Frustrating spins 5/2 on a 6-site fragment of the face-centred cubic lattice

All 6 sites have spin s = 5/2. H = Σ J Sᵢ·Sⱼ over 9 bonds:
J = 4 on 2–6
J = 1 on 1–2, 1–3, 2–4, 3–4, 3–5, 3–6
J = x on 1–6, 4–6
As x rises from 0, bound the first point x* at which the ground state's total spin changes.

Bounds are rounded outwards (lower ones down, upper ones up), and the intercepts and slopes of the states' lines are rounded up. Percentages come from the printed bounds.

Write H = A + xB. For x ≤ 0, Lieb–Mattis applies to the sublattices {1,4,5,6} and {2,3}, of spins 4×5/2 = 10 and 2×5/2 = 5, so S = 5. Let E be the lowest energy with S = 5, and F that of the other 15 sectors. Certified diagonalization (0.9 s) gives, at x = 0:
S | multiplets | energy ≥ | slope ⟨B⟩ ≤
1 | 315 | −61.070 | 11.767
2 | 475 | −63.460 | 11.762
3 | 575 | −65.991 | 11.781
4 | 609 | −68.602 | 11.817
5 | 581 | −71.263 | 11.862
6 | 505 | −64.902 | 11.627
7 | 405 | −57.414 | 11.355
8 | 300 | −48.761 | 11.044
The 8 sectors left out have energy ≥ −58.994.

Split B into solvable pieces, with S(…) summing spins:
  S₆·S(1,4) ≥ −(5/2)×(5 + 1) = −15
So B ≥ −15. By Weyl, F ≥ −68.602 − 15x while E's state at x = 0 gives E ≤ −71.262 + 11.862x, so x* ≥ 2.66/26.862 ≥ 0.0990.

E and F are concave, so they lie above their chords and below their states' lines ⟨A⟩ + x⟨B⟩. The spin holds while one of E's lines is under F's chords, and has changed once one of F's lines is under E's chords. A coarse scan first finds the spin changed at x = 1.5, so start there.
x = 1.5: E ≥ −57.845 with line −52.132 − 3.807x, and F ≥ −59.451 (S = 4) with line −54.434 − 3.343x.
  −71.262 + 11.862x minus F's chord is −2.66 at 0 and 5.982 at 1.5, so x* ≥ 1.5×2.66/8.642 ≥ 0.46.
  −54.434 − 3.343x minus E's chord is 16.829 at 0 and −1.6035 at 1.5, so x* ≤ 1.5×16.829/18.4325 ≤ 1.37.
x = 1: E ≥ −60.059 with line −69.7 + 9.642x, and F ≥ −59.201 (S = 4) with line −61.189 + 1.99x.
  [0, 1] is safe: at worst, at 1, −60.058 < −59.201.
  −69.7 + 9.642x minus F's chord is −0.857 at 1 and 4.214 at 1.5, so x* ≥ 1 + 0.5×0.857/5.071 ≥ 1.08.
  −54.434 − 3.343x minus E's chord is 2.282 at 1 and −1.6035 at 1.5, so x* ≤ 1 + 0.5×2.282/3.8855 ≤ 1.30.
x = 1.2: E ≥ −58.361 with line −66.572 + 6.844x, and F ≥ −58.991 (S = 4) with line −59.133 + 0.12x.
  −69.7 + 9.642x minus F's chord is −0.857 at 1 and 0.8614 at 1.2, so x* ≥ 1 + 0.2×0.857/1.7184 ≥ 1.099.
  −59.133 + 0.12x minus E's chord is 1.046 at 1 and −0.628 at 1.2, so x* ≤ 1 + 0.2×1.046/1.674 ≤ 1.125.
x = 1.11: E ≥ −59.0561 with line −68.4725 + 8.4834x, and F ≥ −59.0397 (S = 4) with line −60.1032 + 0.9582x.
  [1, 1.11] is safe: at worst, at 1.11, −59.055 < −59.040.
  −68.4725 + 8.4834x minus F's chord is −0.016226 at 1.11 and 0.69858 at 1.2, so x* ≥ 1.11 + 0.09×0.016226/0.714806 ≥ 1.1120.
  −60.1032 + 0.9582x minus E's chord is 0.016502 at 1.11 and −0.59236 at 1.2, so x* ≤ 1.11 + 0.09×0.016502/0.608862 ≤ 1.1125.

So 1.1120 ≤ x* ≤ 1.1125. The width is 0.045% of the lower end, and Weyl's bound reached 8.9% of that end. To first order in x, S = 6 would cross at (−64.902 + 71.263)/(11.862 − 11.627) ≈ 27.1. Classical spins start to cant near 1.00. Further diagonalization finds a ground state with S = 4 at x = 1.12, 1.5 and 2; S = 5 at x = 3, 5 and 10.